Choosing among the T1 and T2′ conditions

Example 1: KrF⁺ at 3.35 Å (singlet), in cc-pVDZ

KrF⁺, with its nuclei 3.35 Å apart along z. We keep 14 electrons in 26 localized RHF/cc-pVDZ orbitals, and freeze 30 core electrons. Filled in Hartree–Fock: 1 = s(Kr), 2 = px(Kr), 3 = py(Kr), 4 = σ(Kr–F), 5 = s(F), 6 = px(F), 7 = py(F). Empty: 8 = σ*(Kr–F). Outer (empty, and beyond the valence shells): 9–17 = s, px, py, pz, dxy, dyz, dz², dxz, dx²−y² on Kr; 18–26 = s, px, py, pz, dxy, dyz, dz², dxz, dx²−y² on F.

H is the Hamiltonian in these orbitals, defined by its integrals rounded to doubles, and E₀ is its lowest singlet energy, in this finite basis and not the continuum. Energies are in millihartree, measured from the Hartree–Fock energy, rounded to −2850.66303 hartree. Hartree–Fock means the solution that our iterations reach, which need not be the lowest. Bounds are proved, rounding errors included, and other numbers are only computed. The bounds are rounded outwards, and the windows between them come from the printed numbers. A solve can stop short of its optimum, usually by under 0.1 millihartree, so two solves of the same program can differ slightly.

A lower bound L comes from a semidefinite program that writes H − L as a sum of squares, plus terms that vanish at this electron number and spin. The P, Q and G conditions supply the squares O†O in which O is a sum of terms a_p a_q (P), of terms a†_p a†_q (Q), or of terms a†_p a_q and a constant (G). The T2′ condition supplies (C + u)†(C + u) + (C + v)(C + v)†, whose three-body parts cancel. Here C is a sum of cubic terms a†_p a_q a_r, and u and v are sums of single annihilators. The T1 condition supplies C†C + CC† with C a sum of terms a_p a_q a_r. For a singlet, T1 and T2′ each split by the spin of C, into a doublet and a quartet part. The quartet part of T2′ has no u or v, so it is plain T2. The dual program minimizes the energy over one- and two-electron density matrices that give the vanishing terms a zero mean and no allowed square a negative one. No real state need have these relaxed density matrices. A square's mean is a quadratic form in its coefficients, so each condition says that this form's matrix has no negative eigenvalue. To write it, we normal-order the terms with respect to Hartree–Fock, and count distinct products of spin-orbital operators as orthonormal.

An upper bound comes from a trial state, for which we try two or more choices of orbitals and starting point, suggested by a rough solve with the whole T2′ doublet, and keep the most promising. Apart from the bound, we compute the state's second-order perturbation correction, from a random sample of its terms if there are too many to sum.

A selected-CI trial state of about 1 million determinants in atom-centred orbitals gives E₀ ≤ −466.9, and second-order perturbation theory would lower its energy by 0.21. P, Q and G give E₀ ≥ −590.8, so the window between the bounds is 123.9 wide.

P, Q, G and the whole T2′ doublet give E₀ ≥ −492.8, a window of 25.9. With all of T1 and the T2 quartet as well, E₀ ≥ −488.2, a window of 21.3.

In full, the cubic conditions have 5850 rows (T1 doublet), 2600 rows (T1 quartet), 17576 rows (T2′ doublet) and 8450 rows (T2 quartet), one for each independent cubic term. We now start again without them, and add only some at a time, chosen by where their three orbital indices lie. Each round tries several additions, and keeps the one that gains most per new row. We stop after nine rounds, or sooner if we have fewer than four additions to try, or if what is left to gain is under 3% of the rise from our first bound to the whole T2′ doublet's. The sets of orbitals are these.
set | what it holds | orbitals
occupied | the filled orbitals | 1–7
empty | the empty orbitals | 8–26
F | the orbitals that involve F | 4–8, 18–26
correlated | the orbitals whose occupation changes most in the trial state | 1–8, 13, 17, 19, 21

Before trying a change, we find the lowest and the fifth-lowest eigenvalue of the enlarged matrix at the present relaxed density matrices, in thousandths. A negative eigenvalue is a violation, and any above −0.05 is shown as 0.

For each cubic condition we consider all its rows, those with a repeated index, and those with at least one, two or three indices in each set. A round's candidates are the ones that would add at least 20 rows and at least 25% to our cubic rows, with only one of each size for each condition. If there are more than nine, we make a quick estimate of the lowest eigenvalue with each, and try the six with the lowest ratio of that to √(new rows), and three others at random.

Round 1. We try 9 of the 55 candidates.
addition | new rows | lowest eigenvalue | fifth
(a) T1 doublet, in full | 5850 | −8.8 | −7.2
(b) T2′ doublet, all three indices in the occupied set | 343 | −9.8 | −3.5
(c) T2′ doublet, all three indices in the correlated set | 1728 | −16.3 | −5.0
(d) T2′ doublet, a repeated index | 1976 | −16.4 | −7.5
(e) T2 quartet, all three indices in the occupied set | 147 | −7.1 | −1.5
(f) T2 quartet, at least two indices in the occupied set | 1477 | −16.7 | −7.0
(g) T2 quartet, at least two indices in the F set | 4718 | −17.5 | −4.5
(h) T2 quartet, at least one index in the F set | 7658 | −18.0 | −4.9
(i) T2 quartet, all three indices in the correlated set | 792 | −16.8 | −5.8
Gains (here and below, from the unrounded bounds), largest first: (h) 19.7, (g) 18.7, (d) 13.9, (a) 11.8, (c) 5.8, (f) 2.4, (i) 1.9, (b) 1.2, (e) 0.58.
We add (d), which gives E₀ ≥ −576.8, a window of 109.9.

Round 2, with 1976 rows of T2′ doublet. We try 9 of the 47 candidates.
addition | new rows | lowest eigenvalue | fifth
(a) T1 doublet, at least one index in the empty set | 5738 | −8.6 | −8.2
(b) T1 doublet, at least two indices in the F set | 3262 | −8.7 | −6.8
(c) T1 doublet, all three indices in the correlated set | 572 | −7.7 | −2.0
(d) T2 quartet, at least two indices in the occupied set | 1477 | −20.6 | −1.1
(e) T2 quartet, at least one index in the occupied set | 5201 | −21.9 | −3.2
(f) T2 quartet, all three indices in the empty set | 3249 | −0.2 | −0.1
(g) T2 quartet, at least two indices in the F set | 4718 | −21.4 | −2.8
(h) T2 quartet, all three indices in the correlated set | 792 | −20.4 | −1.0
(i) T2 quartet, at least two indices in the correlated set | 3732 | −21.6 | −2.8
Gains, largest first: (g) 12.9, (e) 8.6, (a) 7.8, (i) 1.6, (b) 0.56, (h) 0.20, (d) 0.17, (c) 0.08, (f) 0.03.
We add (g), which gives E₀ ≥ −563.9, a window of 97.0.

Round 3, with 1976 rows of T2′ doublet and 4718 rows of T2 quartet. We try 9 of the 31 candidates.
addition | new rows | lowest eigenvalue | fifth
(a) T1 doublet, at least one index in the empty set | 5738 | −7.1 | −5.3
(b) T1 doublet, at least two indices in the F set | 3262 | −2.0 | −1.2
(c) T1 quartet, at least one index in the F set | 2380 | −5.7 | −4.1
(d) T2′ doublet, at least two indices in the occupied set | 2604 | −11.6 | −7.1
(e) T2′ doublet, at least one index in the occupied set | 9786 | −23.2 | −10.4
(f) T2′ doublet, at least one index in the empty set | 15390 | −23.7 | −10.3
(g) T2′ doublet, at least two indices in the correlated set | 6864 | −18.1 | −10.1
(h) T2′ doublet, at least one index in the correlated set | 13416 | −24.2 | −11.5
(i) T2′ doublet, in full | 15600 | −24.3 | −11.7
Gains, largest first: (i) 70.9, (h) 70.6, (e) 67.6, (g) 64.3, (f) 60.7, (d) 21.5, (a) 8.4, (b) 0.59, (c) 0.00.
We add (g), which gives E₀ ≥ −499.6, a window of 32.7.

Round 4, with 8840 rows of T2′ doublet and 4718 rows of T2 quartet. We try 9 of the 14 candidates.
addition | new rows | lowest eigenvalue | fifth
(a) T1 doublet, at least one index in the occupied set | 3570 | −3.7 | −3.5
(b) T1 doublet, at least two indices in the empty set | 4807 | 0 | 0
(c) T1 doublet, at least one index in the empty set | 5738 | −5.6 | −5.5
(d) T1 doublet, at least one index in the correlated set | 4940 | −5.2 | −4.9
(e) T1 doublet, in full | 5850 | −5.6 | −5.5
(f) T2′ doublet, at least one index in the occupied set | 3822 | −2.1 | −1.0
(g) T2′ doublet, in full | 8736 | −3.1 | −1.4
(h) T2′ doublet, at least one index in the correlated set | 6552 | −2.5 | −1.3
(i) T2 quartet, in full | 3732 | 0 | 0
Gains, largest first: (g) 6.6, (h) 6.3, (e) 5.9, (c) 5.7, (f) 4.7, (d) 4.4, (a) 2.3, (b) 0.00, (i) 0.00.
We add (f), which gives E₀ ≥ −494.8, a window of 27.9.

Round 5, with 12662 rows of T2′ doublet and 4718 rows of T2 quartet.
addition | new rows | lowest eigenvalue | fifth
(a) T1 doublet, at least two indices in the empty set | 4807 | 0 | 0
(b) T1 doublet, at least one index in the empty set | 5738 | −4.8 | −4.8
(c) T1 doublet, at least one index in the F set | 5278 | −1.8 | −1.2
(d) T1 doublet, at least one index in the correlated set | 4940 | −4.8 | −4.4
(e) T1 doublet, in full | 5850 | −4.8 | −4.8
(f) T2′ doublet, in full | 4914 | −0.7 | −0.6
(g) T2′ doublet, at least one index in the F set | 4452 | −0.6 | −0.4
Gains, largest first: (e) 5.1, (b) 4.9, (d) 4.2, (f) 2.0, (g) 1.5, (c) 0.72, (a) 0.03.
We add (e), which gives E₀ ≥ −489.7, a window of 22.8.

Example 2: SF⁺ at 3.15 Å (singlet), in cc-pVDZ

The definitions and methods carry over from above, with every symbol now referring to this example.

SF⁺, with its nuclei 3.15 Å apart along z. We keep 12 electrons in 26 localized RHF/cc-pVDZ orbitals, and freeze 12 core electrons. Filled in Hartree–Fock: 1 = s(S), 2 = px(S), 3 = σ(S–F), 4 = s(F), 5 = py(F), 6 = px(F). Empty: 7 = py(S), 8 = σ*(S–F). Outer (empty, and beyond the valence shells): 9–17 = s, px, py, pz, dxy, dyz, dz², dxz, dx²−y² on S; 18–26 = s, px, py, pz, dxy, dyz, dz², dxz, dx²−y² on F.

Energies are in millihartree, measured from the Hartree–Fock energy, rounded to −496.20083 hartree.

A selected-CI trial state of about 2 million determinants in atom-centred orbitals gives E₀ ≤ −496.9, and second-order perturbation theory would lower its energy by 0.10. P and G alone give E₀ ≥ −743.6, so the window between the bounds is 246.7 wide.

P, Q, G and the whole T2′ doublet give E₀ ≥ −526.1, a window of 29.2. With all of T1 and the T2 quartet as well, E₀ ≥ −523.4, a window of 26.5.

In full, the cubic conditions have 5850 rows (T1 doublet), 2600 rows (T1 quartet), 17576 rows (T2′ doublet) and 8450 rows (T2 quartet), one for each independent cubic term. The sets of orbitals are these.
set | what it holds | orbitals
occupied | the filled orbitals | 1–6
empty | the empty orbitals | 7–26
valence | the valence orbitals | 1–8
correlated | the orbitals whose occupation changes most in the trial state | 1–3, 5, 7, 8

We also try Q in every round until we add it.

Round 1. We try Q and 9 of the 43 candidates.
addition | new rows | lowest eigenvalue | fifth
(a) Q, in full | 676 | −166.1 | −115.2
(b) T1 doublet, at least two indices in the correlated set | 790 | −139.2 | −137.3
(c) T1 doublet, all three indices in the valence set | 168 | −31.0 | −16.9
(d) T1 doublet, at least two indices in the valence set | 1320 | −161.9 | −161.5
(e) T1 doublet, a repeated index | 650 | −160.4 | −160.2
(f) T1 quartet, at least two indices in the correlated set | 320 | −19.4 | −15.1
(g) T2′ doublet, all three indices in the correlated set | 216 | −150.5 | −99.1
(h) T2′ doublet, all three indices in the valence set | 512 | −184.0 | −127.2
(i) T2′ doublet, a repeated index | 1976 | −180.1 | −116.1
(j) T2 quartet, at least one index in the empty set | 8360 | −29.6 | −14.8
Gains (here and below, from the unrounded bounds), largest first: (a) 112, (d) 109, (h) 101, (i) 69.6, (b) 53.9, (g) 31.3, (e) 29.6, (j) 24.1, (c) 1.5, (f) 0.00.
We add (h), which gives E₀ ≥ −642.2, a window of 145.3.

Round 2, with 512 rows of T2′ doublet. We try Q and 9 of the 36 candidates.
addition | new rows | lowest eigenvalue | fifth
(a) Q, in full | 676 | −29.6 | −15.8
(b) T1 doublet, at least two indices in the correlated set | 790 | −22.0 | −15.9
(c) T1 doublet, all three indices in the valence set | 168 | 0 | 0
(d) T1 doublet, a repeated index | 650 | −20.4 | −19.8
(e) T1 quartet, at least two indices in the correlated set | 320 | −16.2 | −9.5
(f) T1 quartet, all three indices in the empty set | 1140 | 0 | 0
(g) T1 quartet, at least one index in the empty set | 2580 | −17.0 | −11.8
(h) T1 quartet, at least two indices in the valence set | 560 | −16.3 | −9.9
(i) T2′ doublet, at least two indices in the correlated set | 1944 | −41.1 | −13.2
(j) T2′ doublet, at least two indices in the valence set | 3456 | −41.3 | −14.4
Gains, largest first: (j) 90.1, (i) 42.2, (a) 12.5, (d) 3.5, (b) 3.1, (g) 0.14, (h) 0.14, (e) 0.02, (c) 0.01, (f) 0.01.
We add (j), which gives E₀ ≥ −552.1, a window of 55.2.

Round 3, with 3968 rows of T2′ doublet. We try Q and 9 of the 25 candidates.
addition | new rows | lowest eigenvalue | fifth
(a) Q, in full | 676 | −17.7 | −14.8
(b) T1 doublet, at least one index in the correlated set | 3190 | −20.1 | −18.8
(c) T1 doublet, at least one index in the empty set | 5780 | −20.9 | −19.3
(d) T1 doublet, at least two indices in the valence set | 1320 | −19.3 | −18.9
(e) T1 doublet, at least one index in the valence set | 3912 | −20.4 | −19.5
(f) T1 quartet, at least one index in the correlated set | 1460 | −13.2 | −11.1
(g) T1 quartet, at least one index in the valence set | 1784 | −13.2 | −11.4
(h) T2′ doublet, at least one index in the valence set | 7776 | −9.2 | −4.4
(i) T2 quartet, at least one index in the correlated set | 4650 | −7.1 | −4.6
(j) T2 quartet, at least two indices in the valence set | 1880 | −6.8 | −4.4
Gains, largest first: (h) 21.7, (c) 10.6, (e) 9.5, (d) 8.2, (a) 7.7, (b) 6.8, (f) 0.31, (g) 0.31, (i) 0.22, (j) 0.04.
We add (a), which gives E₀ ≥ −544.4, a window of 47.5.

Round 4, with 3968 rows of T2′ doublet and 676 rows of Q. We try 9 of the 25 candidates.
addition | new rows | lowest eigenvalue | fifth
(a) T1 doublet, all three indices in the empty set | 2660 | 0 | 0
(b) T1 doublet, at least two indices in the valence set | 1320 | −3.8 | −3.2
(c) T1 doublet, in full | 5850 | −4.1 | −3.9
(d) T1 quartet, at least one index in the correlated set | 1460 | −4.6 | −3.5
(e) T1 quartet, at least one index in the empty set | 2580 | −4.6 | −3.6
(f) T1 quartet, at least one index in the valence set | 1784 | −4.6 | −3.6
(g) T2′ doublet, at least one index in the correlated set | 5832 | −8.7 | −3.0
(h) T2′ doublet, at least one index in the valence set | 7776 | −8.7 | −3.1
(i) T2′ doublet, a repeated index | 1368 | −6.1 | −2.4
Gains, largest first: (h) 16.8, (g) 12.2, (i) 8.5, (c) 3.1, (b) 1.6, (e) 0.09, (f) 0.09, (d) 0.08, (a) 0.02.
We add (i), which gives E₀ ≥ −536.0, a window of 39.1.

Round 5, with 5336 rows of T2′ doublet and 676 rows of Q. We try 9 of the 22 candidates.
addition | new rows | lowest eigenvalue | fifth
(a) T1 doublet, at least one index in the correlated set | 3190 | −3.8 | −3.4
(b) T1 quartet, at least one index in the correlated set | 1460 | −4.5 | −3.7
(c) T1 quartet, at least two indices in the empty set | 2280 | −4.1 | −0.7
(d) T1 quartet, at least one index in the empty set | 2580 | −4.5 | −3.8
(e) T1 quartet, at least one index in the valence set | 1784 | −4.5 | −4.0
(f) T1 quartet, in full | 2600 | −4.5 | −4.0
(g) T2′ doublet, all three indices in the empty set | 6732 | −1.9 | −0.6
(h) T2 quartet, at least two indices in the empty set | 7340 | 0 | 0
(i) T2 quartet, in full | 8450 | −1.8 | −0.5
Gains, largest first: (g) 2.8, (a) 1.9, (c) 0.05, (d) 0.03, (e) 0.03, (f) 0.03, (h) 0.03, (b) 0.02, (i) 0.02.
We add (a), which gives E₀ ≥ −534.0, a window of 37.1.

Round 6, with 5336 rows of T2′ doublet, 676 rows of Q and 3190 rows of T1 doublet. We try 9 of the 16 candidates.
addition | new rows | lowest eigenvalue | fifth
(a) T1 doublet, at least one index in the empty set | 2658 | −4.0 | −1.2
(b) T1 doublet, in full | 2660 | −4.1 | −1.2
(c) T1 quartet, at least two indices in the empty set | 2280 | −2.7 | 0
(d) T1 quartet, at least one index in the empty set | 2580 | −3.0 | −1.2
(e) T1 quartet, in full | 2600 | −3.0 | −1.2
(f) T2′ doublet, at least one index in the correlated set | 5508 | −2.5 | −1.5
(g) T2 quartet, at least one index in the correlated set | 4650 | −0.7 | 0
(h) T2 quartet, at least two indices in the empty set | 7340 | 0 | 0
(i) T2 quartet, at least one index in the empty set | 8360 | −0.5 | 0
Gains, largest first: (f) 6.6, (a) 1.6, (b) 1.6, (g) 0.02, (h) 0.02, (c) 0.01, (d) 0.01, (e) 0.01, (i) 0.01.
We add (f), which gives E₀ ≥ −527.5, a window of 30.6.

Example 3: alane with its Al–H2, Al–H3 and Al–H4 bonds stretched to 1.80 Å, in 6-31+G

The definitions and methods carry over from above, with every symbol now referring to this example.

Alane (AlH₃, SMILES [AlH3]), with its Al–H2, Al–H3 and Al–H4 bonds stretched from 1.55 to 1.80 Å. Its nuclei are fixed at these points, in Å:
Al 0 0 0
H2 0 0 1.8
H3 1.559 0 −0.9
H4 −1.559 0 −0.9
We keep 6 electrons in 18 localized RHF/6-31+G orbitals, and freeze 10 core electrons. Filled in Hartree–Fock: 1 = σ(Al–H2), 2 = σ(Al–H3), 3 = σ(Al–H4). Empty: 4 = py(Al), 5 = σ*(Al–H2), 6 = σ*(Al–H3), 7 = σ*(Al–H4). Outer (empty, and beyond the valence shells): 8–15 = s, s′, px, py, pz, px′, py′, pz′ on Al; 16 = s on H2; 17 = s on H3; 18 = s on H4.

Energies are in millihartree, measured from the Hartree–Fock energy, rounded to −243.56493 hartree.

A selected-CI trial state of about 67,000 determinants in natural orbitals gives E₀ ≤ −69.85, and second-order perturbation theory would lower its energy by less than 0.01. P and G alone give E₀ ≥ −83.17, so the window between the bounds is 13.32 wide.

P, Q, G and the whole T2′ doublet give E₀ ≥ −70.13, a window of 0.28. All of T1 and the T2 quartet add less than 0.01 to that.

In full, the cubic conditions have 1938 rows (T1 doublet), 816 rows (T1 quartet), 5832 rows (T2′ doublet) and 2754 rows (T2 quartet), one for each independent cubic term. The sets of orbitals are these.
set | what it holds | orbitals
occupied | the filled orbitals | 1–3
Al | the orbitals that involve Al | 1–15
empty | the empty orbitals | 4–18

We also try Q in every round until we add it.

Round 1. We try Q and 9 of the 28 candidates.
addition | new rows | lowest eigenvalue | fifth
(a) Q, in full | 324 | −22.6 | 0
(b) T1 doublet, a repeated index | 306 | −18.0 | −18.0
(c) T2′ doublet, all three indices in the occupied set | 27 | −4.5 | 0
(d) T2′ doublet, at least two indices in the occupied set | 432 | −20.4 | −14.6
(e) T2′ doublet, at least one index in the occupied set | 2457 | −39.0 | −23.3
(f) T2′ doublet, all three indices in the empty set | 3375 | −2.8 | −0.9
(g) T2′ doublet, at least two indices in the empty set | 5400 | −18.2 | −10.9
(h) T2′ doublet, a repeated index | 936 | −28.4 | −15.5
(i) T2 quartet, at least two indices in the occupied set | 189 | −19.4 | −5.2
(j) T2 quartet, a repeated index | 306 | −6.5 | −0.3
Gains (here and below, from the unrounded bounds), largest first: (e) 12.6, (g) 8.3, (d) 6.2, (h) 5.3, (b) 2.1, (a) 2.0, (i) 2.0, (f) 0.26, (j) 0.25, (c) 0.01.
We add (d), which gives E₀ ≥ −76.98, a window of 7.13.

Round 2, with 432 rows of T2′ doublet. We try Q and 9 of the 26 candidates.
addition | new rows | lowest eigenvalue | fifth
(a) Q, in full | 324 | −14.3 | 0
(b) T1 doublet, at least one index in the empty set | 1930 | −14.4 | −14.3
(c) T1 doublet, a repeated index | 306 | −10.9 | −10.9
(d) T1 doublet, in full | 1938 | −14.4 | −14.3
(e) T1 quartet, at least two indices in the empty set | 770 | 0 | 0
(f) T2′ doublet, at least one index in the occupied set | 2025 | −19.7 | −5.6
(g) T2′ doublet, all three indices in the Al set | 3024 | −18.5 | −6.1
(h) T2′ doublet, at least two indices in the Al set | 4968 | −19.4 | −7.0
(i) T2′ doublet, a repeated index | 780 | −13.4 | −3.7
(j) T2 quartet, at least two indices in the occupied set | 189 | −3.1 | 0
Gains, largest first: (h) 6.6, (f) 6.4, (g) 5.2, (b) 3.2, (d) 3.2, (i) 2.6, (a) 1.7, (c) 1.2, (j) 0.07, (e) 0.00.
We add (a), which gives E₀ ≥ −75.25, a window of 5.40.

Round 3, with 432 rows of T2′ doublet and 324 rows of Q. We try 9 of the 26 candidates.
addition | new rows | lowest eigenvalue | fifth
(a) T1 doublet, at least one index in the occupied set | 818 | −0.9 | −0.1
(b) T1 doublet, at least two indices in the empty set | 1795 | 0 | 0
(c) T2′ doublet, at least one index in the occupied set | 2025 | −10.1 | −4.1
(d) T2′ doublet, all three indices in the Al set | 3024 | −9.9 | −4.6
(e) T2′ doublet, at least two indices in the Al set | 4968 | −11.0 | −5.5
(f) T2′ doublet, at least one index in the Al set | 5373 | −11.2 | −5.8
(g) T2′ doublet, in full | 5400 | −11.2 | −5.8
(h) T2′ doublet, a repeated index | 780 | −5.3 | −2.0
(i) T2 quartet, at least one index in the occupied set | 1179 | −3.2 | −1.2
Gains, largest first: (f) 5.1, (g) 5.1, (e) 4.9, (c) 4.7, (d) 4.0, (h) 1.9, (i) 0.75, (a) 0.08, (b) 0.00.
We add (h), which gives E₀ ≥ −73.40, a window of 3.55.

Round 4, with 1212 rows of T2′ doublet and 324 rows of Q. We try 9 of the 23 candidates.
addition | new rows | lowest eigenvalue | fifth
(a) T1 doublet, at least one index in the occupied set | 818 | 0 | 0
(b) T1 doublet, at least two indices in the empty set | 1795 | 0 | 0
(c) T1 quartet, all three indices in the empty set | 455 | 0 | 0
(d) T2′ doublet, at least one index in the occupied set | 1890 | −5.4 | −2.7
(e) T2′ doublet, all three indices in the Al set | 2508 | −5.5 | −2.3
(f) T2′ doublet, at least two indices in the Al set | 4344 | −6.6 | −3.1
(g) T2′ doublet, at least one index in the Al set | 4614 | −6.7 | −3.1
(h) T2′ doublet, all three indices in the empty set | 2730 | −1.9 | −1.1
(i) T2′ doublet, in full | 4620 | −6.7 | −3.1
Gains, largest first: (g) 3.3, (i) 3.3, (f) 3.2, (d) 3.1, (e) 2.5, (h) 0.94, (a) 0.00, (b) 0.00, (c) 0.00.
We add (d), which gives E₀ ≥ −70.34, a window of 0.49.